The spin of six strongly repelling electrons on a seven-site cluster with 12 bonds

The seven sites have one orbital each, and the 12 bonds are 1–2–3–4–5–6, 1–3, 1–4, 2–5, 2–6, 2–7, 4–6 and 5–7. The Hamiltonian is H = −t Σ hᵢⱼ + U Σ nᵢ↑nᵢ↓, where hᵢⱼ = Σσ (c†ᵢσ cⱼσ + h.c.) hops along a bond. Here t = 1, so energies are in units of t.

This finite Hubbard model holds six electrons, and E(S) is its lowest energy with total spin S. Which spin does the ground state have at large U, and from which U on can that be proved?

Each U that suffices for the proof is rounded up, as are bounds marked ≤. Ratios come from the printed numbers.

The one-electron levels are −3.58903, −1.26018, −0.52485, 0.46570, 1, 1.50648 and 2.40188. The fully polarized state fills the lowest six, for an energy of −2.4019 at any U. There is one hole, and the product of the matrix elements −t is negative around the loop through sites 1, 2 and 3, so Nagaoka's sign condition fails. Let T be the hopping, P project on states with no doubly occupied site, and Q = 1 − P. At U = ∞ only PTP is left.

S | multiplets in P | in Q | lowest of T | lowest of PTP
0 | 35 | 455 | −10.7481 | −3.1510
1 | 63 | 525 | −9.7576 | −3.0945
2 | 35 | 105 | −7.4974 | −2.8863
3 | 7 | 0 | −2.4019 | −2.4019

The singlet wins at U = ∞, and since that state feels no repulsion, its energy E* ≈ −3.1510 is an upper bound at every U. For another spin, let γ be the height of PTP above E*, and κ the depth of T below E*, so that Q(H − E*)Q ≥ U − κ. With B = QTP, the Schur complement shows that this spin lies above E* once U > κ + ‖B(PTP − E*)⁻¹B†‖, and more crudely once U > κ + ‖B‖²/γ. For S = 1 the crude value is about 6.6066 + 22.69/0.0565. Keeping all of QHQ gives the exact U at which the spin passes E*. Each value is rounded up and verified (0.1 s in all), and covers every larger U. S = 3 has no states in Q, and stays above E*.

S | κ | γ | ‖B‖² | U that suffices: crude | with the resolvent | with all of QHQ
1 | 6.6066 | 0.0565 | 22.69 | 409 | 391 | 384
2 | 4.3464 | 0.2647 | 16.18 | 65.5 | 56 | 50.6

So the ground state is a singlet for every U ≥ 384. The crude test asks for 1.07 times that, and the resolvent for 1.02 times. The singlet's own energy is lower at finite U, and an upper bound found at one U holds for all smaller U. Using it in place of E* extends the proof a step at a time.

from U | E(0) ≤ | first other spin to reach it | proved down to U
384 | −3.2137 | 1 | 182
182 | −3.2831 | 1 | 115
115 | −3.3597 | 1 | 81
81 | −3.4465 | 1 | 60.8
60.8 | −3.5434 | 1 | 47.5
47.5 | −3.6513 | 1 | 38.1
38.1 | −3.7717 | 1 | 31.1
31.1 | −3.9068 | 1 | 25.7

Together these prove S = 0 for all U ≥ 25.7, where we stop. Uncertified values of E(S) − E*, for the spins that depend on U, are:

U | S = 0 | S = 1 | S = 2
10 | −2.133 | −1.853 | −0.986
20 | −1.151 | −0.973 | −0.392
50 | −0.476 | −0.370 | −0.003
100 | −0.240 | −0.159 | 0.130
200 | −0.120 | −0.052 | 0.197
500 | −0.048 | 0.013 | 0.238
1000 | −0.024 | 0.035 | 0.251

Other electron numbers N < 7 go the same way.

N | E* | other S | κ | γ | ‖B‖² | U with the resolvent | with all of QHQ
2 | −5.9647 (S = 0) | 1 | −1.1155 | 1.1155 | 0.00 | 0 | 0
3 | −6.3399 (S = 1/2) | 3/2 | −0.9658 | 0.9658 | 0.00 | 0 | 0
4 | −5.9711 (S = 0) | 1 | 2.9920 | 0.0933 | 17.42 | 159 | 153
4 | the same | 2 | −1.0627 | 1.0627 | 0.00 | 0 | 0
5 | −4.8714 (S = 1/2) | 3/2 | 3.6260 | 0.3983 | 16.96 | 38.6 | 33.5
5 | the same | 5/2 | −0.9630 | 0.9630 | 0.00 | 0 | 0